A moment hierarchy for Cu₁₈Gd₈ as a deltoidal icositetrahedron

Sites 1, 3, 5, 9, 11, 13, 19, 24 are Gd³⁺ (s = 7/2); sites 2, 4, 6, 7, 8, 10, 12, 14…18, 20, 21, 22, 23, 25, 26 are Cu²⁺ (s = 1/2). H = Σ J Sᵢ·Sⱼ over 48 bonds (model values, cm⁻¹):
J = 40 on the path 14–15–…–18, 2–17, 2–20, 4–7, 4–17, 6–7, 6–15, 7–8, 7–10, 8–20, 10–22, 12–15, 12–22, 14–26, 18–26, 20–21, 20–25, 21–22, 22–23, 23–26, 25–26
J = −2 on the path 1–2–…–6, the path 8–9–…–14, 1–18, 1–25, 3–8, 5–16, 6–11, 9–21, 13–23, 14–19, 16–19, 18–19, 21–24, 23–24, 24–25
It has 4.4×10¹² states and 48 site symmetries. Enclose its ground-state energy E₀.

Bounds are rounded outwards (lower ones down, upper ones up). Gaps and percentages come from the printed bounds.

Luttinger–Tisza. As a matrix, J + diag(μ) ⪰ 0 for μ = 1.4 on {1,3,5,9,11,13,19,24}, 98.4 on {2,4,6,8,10,12,14,16,18,21,23,25} and 160.1 on {7,15,17,20,22,26}. Then H + ½Σ μSᵢ² is a sum of squares, and E₀ ≥ −½Σ μ s(s+1) = −½(8×1.4×15.75 + 12×98.4×0.75 + 6×160.1×0.75) ≥ −891.23. With s² instead, unentangled states have ⟨H⟩ ≥ −336.28.

Or split H into solvable pieces and their symmetry images, and add up the minima. S(A) sums the spins on the sites A:
  40 S₇·S(4,6,8,10) ≥ −40×(1/2)×(2 + 1) = −60 [6 images]
  −2 S₁·S₂ ≥ −2×(7/2)×(1/2) = −3.5 [24 images]
So E₀ ≥ −6×60 − 24×3.5 = −444. Luttinger–Tisza's optimum would make 40 S₇·S(4,6,8,10) ≈ −120, below its minimum.

Matrix-product states of spin 31 keeping 10, 30, 100 and 284 multiplets (12 s) certify E₀ ≤ −412.67, −414.58, −414.66 and −414.65. From below, minimize ⟨H⟩ over moments that obey ⟨O†O⟩ ≥ 0 for O in a growing span of operators, and two commutator conditions that any ground state meets. Quadratics are Sᵢ·Sⱼ, Sᵢ×Sⱼ and the symmetric traceless tensors SᵢᵃSⱼᵇ (also with i = j). Gaps are relative to the best trial energy, −414.66:
  the identity and the 26 spins, which is Luttinger–Tisza with the best μ (17 moments, <0.1 s): E₀ ≥ −884.98, gap 113%
  + quadratics on the 48 bonds (116 moments, 0.1 s): E₀ ≥ −428.37, gap 3.3%
  + quadratics on 132 pairs within distance 2 (549 moments, 0.8 s): E₀ ≥ −421.53, gap 1.7%
  + quadratics on all 325 pairs (1172 moments, 6 s): E₀ ≥ −418.25, gap 0.87%
  + ⟨[H, Sᵢ·Sⱼ×Sₖ]⟩ = 0 (1172 moments, 9 s): E₀ ≥ −417.83, gap 0.76%
  + ⟨[O†, [H, O]]⟩ ≥ 0 (1172 moments, 23 s): E₀ ≥ −416.37, gap 0.41%
  + Sᵢ(Sⱼ·Sₖ) and Sᵢ·Sⱼ×Sₖ on connected sites (3432 moments, 60 s): E₀ ≥ −414.99, gap 0.080%
So −15.962 ≤ E₀/26 ≤ −15.948. Entanglement gains at least −336.28 + 414.66 = 78.38 cm⁻¹, and the enclosure's width, 0.33, is 0.42% of that.

The quadratics gain 466.73 in reaching −418.25. That bound falls to −420.95 (under 1% of the gain lost) without Sᵢ·Sⱼ, falls to −421.37 (under 1% of the gain lost) without Sᵢ×Sⱼ and falls to −418.40 (under 1% of the gain lost) without the tensors.

Uncertified mean ⟨Sᵢ·Sⱼ⟩ in the last relaxation (trial state in brackets), for 216 of the 325 pairs:
  distance 1: 1.52 (1.52) on 24 pairs like 1–2, −0.36 (−0.36) on 24 pairs like 2–17
  distance 2: 12.24 (12.25) on 12 pairs like 1–3, −1.29 (−1.29) on 24 pairs like 1–17, 0.23 (0.23) on 24 pairs like 2–4, 0.22 (0.22) on 12 pairs like 2–16, 0.18 (0.18) on 12 pairs like 7–15
  distance 3: 1.51 (1.52) on 48 pairs like 1–4
  distance 4: 12.24 (12.25) on 12 pairs like 1–5
  distance 5: 1.51 (1.51) on 24 pairs like 1–6
The pieces' gap of 7.1% arises as the trial state's unrounded correlations give 40 S₇·S(4,6,8,10) ≈ −57.0 against −60 and −2 S₁·S₂ ≈ −3.04 against −3.5.

With ⟨H⟩ at most the trial energy, quadratics and commutators certify that in any ground state ⟨Sᵢ·Sⱼ⟩, averaged over the 24 pairs like 1–2, is in [1.47, 1.56], out of [−2.25, 1.75]. Likewise 902.2 ≤ S(S+1) ≤ 995.2, so the total spin is between 30 and 31. As no loop is frustrated, Lieb–Mattis does better, and gives exactly 31.